Handy–Bessis bounds for the triple well 2x⁶ − 6x⁴ + 0.5x²

A particle on the whole line has H = ½p² + V, with V = 2x⁶ − 6x⁴ + 0.5x² and ħ = m = 1. V has local minima of −7.01 at x ≈ ±1.40; a local minimum of 0 at x = 0; local maxima of 0.0106 at x ≈ ±0.206. Bound the lowest level, E₀.

Bounds, including derived ones, are rounded outwards (lower ones down, upper ones up). Widths come from the printed numbers, and keep two significant digits.

The lowest state has no node, so μₜ = ∫xᵗψ dx are the moments of a positive measure. For a test function h, (H − E)h = R with
  R = −0.5h″ + (2x⁶ − 6x⁴ + 0.5x² − E)h.
At E = E₀, ∫Rψ dx = 0. Taking h = xᵗ for even t gives
  2μₜ₊₆ − 6μₜ₊₄ + 0.5μₜ₊₂ − Eμₜ − 0.5t(t − 1)μₜ₋₂ = 0
With μ₀ = 1, in terms of E, μ₂ and μ₄,
  μ₆ = 0.5E − 0.25μ₂ + 3μ₄
  μ₈ = 0.5 + 1.5E − 0.75μ₂ + 0.5Eμ₂ + 8.75μ₄
  μ₁₀ = (24 + 70E + 13μ₂ + 24Eμ₂ + 408μ₄ + 8Eμ₄)/16
  μ₁₂ = (70 + 204E + 4E² + 42μ₂ + 68Eμ₂ + 1309μ₄ + 48Eμ₄)/16
  μ₁₄ = (816 + 2842E + 96E² + 267μ₂ + 768Eμ₂ + 16E²μ₂ + 17988μ₄ + 848Eμ₄)/64

Their Hankel matrix must be positive. For instance,
  μ₂μ₆ − μ₄² = 0.5Eμ₂ − 0.25μ₂² + 3μ₂μ₄ − μ₄² ≥ 0
  μ₄μ₈ − μ₆² = (−4E² + 4Eμ₂ + 8μ₄ − 24Eμ₄ − μ₂² + 12μ₂μ₄ + 8Eμ₂μ₄ − 4μ₄²)/16 ≥ 0
Where that fails, some h has R > 0, which the integral above forbids at E₀. At E = −4,
  h = x¹² − 40x¹⁰ + 600x⁸ − 3000x⁶ + 5000x⁴ − 750x² + 1300
  h″ = 132x¹⁰ − 3600x⁸ + 33600x⁶ − 90000x⁴ + 60000x² − 1500
  R = 2x¹⁸ − 86x¹⁶ + 1440.5x¹⁴ − 9616x¹² + 28074x¹⁰ − 28800x⁸ − 19200x⁶ + 56825x⁴ − 32350x² + 5950
R is positive, with minimum 53 at x ≈ ±1.34. As h > 0 too, the local energy E + R/h exceeds E, and E₀ > −4 (Barta).
At E = −2.6,
  h = x¹⁶ − 26x¹⁴ + 266x¹² − 1330x¹⁰ + 3260x⁸ − 3300x⁶ + 1200x⁴ − 2270x² − 400
  h″ = 240x¹⁴ − 4732x¹² + 35112x¹⁰ − 119700x⁸ + 182560x⁶ − 99000x⁴ + 14400x² − 4540
  R = 2x²² − 58x²⁰ + 688.5x¹⁸ − 4266.4x¹⁶ + 14445.4x¹⁴ − 23767.4x¹² + 2816x¹⁰ + 54936x⁸ − 86440x⁶ + 53885x⁴ − 13302x² + 1230
R is positive, with minimum 70 at x ≈ ±1.09. Here h changes sign at x ≈ ±1.93. Kept only where h < 0, so that hR < 0, the test function is a trial state of energy below E, so E₀ < −2.6.
The table has the best bounds found as more moments are used, each with an exactly checked h. Diagonalization guides the search for E. The interval's width is relative to the first excitation energy, E₁ − E₀ ≈ 0.0467.

moments up to | largest parity block | E₀ | width | seconds
x⁶ | 2 | ≥ −7.012 | — | 0.03
x⁸ | 3 | ≥ −7.012 | — | 0.03
x¹⁰ | 3 | ≥ −6.899 | — | 0.04
x¹² | 4 | [−5.037, 0.429] | 120 | 0.04
x¹⁴ | 4 | [−4.127, −0.185] | 84 | 0.04
x¹⁶ | 5 | [−4.127, −2.078] | 44 | 0.04
x²⁰ | 6 | [−3.098, −2.140] | 21 | 0.05
x²⁴ | 7 | [−3.089, −2.843] | 5.3 | 0.05
x²⁸ | 8 | [−2.939, −2.879] | 1.3 | 0.06
x³² | 9 | [−2.9194, −2.909] | 0.22 | 0.06
x⁴⁰ | 11 | [−2.91461, −2.9139] | 0.015 | 0.09

Any positive factor may multiply both the measure and the test function, which changes the recursion. With moments up to x²⁸, and factors scaled to the diagonalized state's size:

factor | E₀ | width
exp(−0.07x²) | [−2.934, −2.876] | 1.2
exp(−0.2x²) | [−2.926, −2.873] | 1.1
exp(−0.4x²) | [−2.924, −2.888] | 0.77
exp(−0.02x⁴) | [−2.929, −2.884] | 0.96
exp(−0.05x⁴) | [−2.9189, −2.893] | 0.55
exp(−0.1x⁴) | [−2.9169, −2.9097] | 0.15

With the factor exp(−0.1x⁴),
  R = −0.5h″ + 0.4x³h′ + (1.92x⁶ − 6x⁴ + 1.1x² − E)h
  1.92μₜ₊₆ − 6μₜ₊₄ + 0.1(4t + 11)μₜ₊₂ − Eμₜ − 0.5t(t − 1)μₜ₋₂ = 0
At E = −2.94,
  h = x¹⁶ − 16x¹⁴ + 94x¹² − 231x¹⁰ + 185x⁸ − 118x⁶ + 387x⁴ + 587x² + 206
  h′ = 16x¹⁵ − 224x¹³ + 1128x¹¹ − 2310x⁹ + 1480x⁷ − 708x⁵ + 1548x³ + 1174x
  h″ = 240x¹⁴ − 2912x¹² + 12408x¹⁰ − 20790x⁸ + 10360x⁶ − 3540x⁴ + 4644x² + 1174
  R = 1.92x²² − 36.72x²⁰ + 283.98x¹⁸ − 1111.78x¹⁶ + 2128.76x¹⁴ − 782.3x¹² − 4636.6x¹⁰ + 9330.94x⁸ − 7608.5x⁶ + 2787.08x⁴ − 369.62x² + 18.64
R is positive, with minimum 2.4 at x ≈ ±0.924. Also h > 0, so E₀ > −2.94.
At E = −2.76,
  h = x¹² − 12x¹⁰ + 48x⁸ − 63.7x⁶ + 16x⁴ − 69x² − 12
  h′ = 12x¹¹ − 120x⁹ + 384x⁷ − 382.2x⁵ + 64x³ − 138x
  h″ = 132x¹⁰ − 1080x⁸ + 2688x⁶ − 1911x⁴ + 192x² − 138
  R = 1.92x¹⁸ − 29.04x¹⁶ + 170.06x¹⁴ − 468.744x¹² + 520.2x¹⁰ + 221.05x⁸ − 1085.652x⁶ + 940.56x⁴ − 299.64x² + 35.88
R is positive, with minimum 1.6 at x ≈ ±1.14. Here h changes sign at x ≈ ±2.04, so E₀ < −2.76.

moments up to | E₀ with this factor | width | seconds
x⁶ | ≥ −6.451 | — | 0.02
x⁸ | [−5.496, 0.314] | 120 | 0.02
x¹⁰ | [−5.496, −0.687] | 100 | 0.03
x¹² | [−5.175, −0.881] | 92 | 0.04
x¹⁴ | [−3.413, −0.881] | 54 | 0.03
x¹⁶ | [−3.322, −2.090] | 26 | 0.04
x²⁰ | [−3.055, −2.808] | 5.3 | 0.05
x²⁴ | [−2.935, −2.893] | 0.90 | 0.05
x²⁸ | [−2.9169, −2.9097] | 0.15 | 0.07
x³² | [−2.9157, −2.91424] | 0.031 | 0.08
x⁴⁰ | [−2.914516, −2.914477] | 8.4×10⁻⁴ | 0.1

Let E* be the lowest level for odd states. With test functions x exp(−0.1x⁴) h,
  R = −0.5h″ + (0.4x³ − x⁻¹)h′ + (1.92x⁶ − 6x⁴ + 1.5x² − E)h
  1.92μₜ₊₆ − 6μₜ₊₄ + 0.1(4t + 15)μₜ₊₂ − Eμₜ − 0.5t(t + 1)μₜ₋₂ = 0
  μ₆ = (50E − 75μ₂ + 300μ₄)/96
  μ₈ = (1200 + 1250E − 1875μ₂ + 400Eμ₂ + 6580μ₄)/768
  μ₁₀ = (90000 + 78250E − 21375μ₂ + 30000Eμ₂ + 400500μ₄ + 9600Eμ₄)/18432
At E = −2.95,
  h = x¹⁴ − 18x¹² + 120x¹⁰ − 340x⁸ + 310x⁶ + 360x² + 443
  h′ = 14x¹³ − 216x¹¹ + 1200x⁹ − 2720x⁷ + 1860x⁵ + 720x
  h″ = 182x¹² − 2376x¹⁰ + 10800x⁸ − 19040x⁶ + 9300x⁴ + 720
  R = 1.92x²⁰ − 40.56x¹⁸ + 345.5x¹⁶ − 1483.25x¹⁴ + 3137.1x¹² − 1700x¹⁰ − 5702.8x⁸ + 11845.06x⁶ − 8340x⁴ + 1726.5x² + 226.85
R is positive, with minimum 1.1 at x ≈ ±1.41. Also h > 0, so E* > −2.95.
At E = −2.3,
  h = x¹⁰ − 14x⁸ + 62x⁶ − 70x⁴ − 60x² − 40
  h′ = 10x⁹ − 112x⁷ + 372x⁵ − 280x³ − 120x
  h″ = 90x⁸ − 784x⁶ + 1860x⁴ − 840x² − 120
  R = 1.92x¹⁶ − 32.88x¹⁴ + 208.54x¹² − 569.9x¹⁰ + 459.4x⁸ + 712.8x⁶ − 1361x⁴ + 502x² + 88
R is positive, with minimum 6.4 at x ≈ ±1.04. Here h changes sign at x ≈ ±1.96, so E* < −2.3.
Moments up to x⁴⁰ put E* in [−2.867832, −2.867812], and E* − E₀ in [0.046645, 0.046704].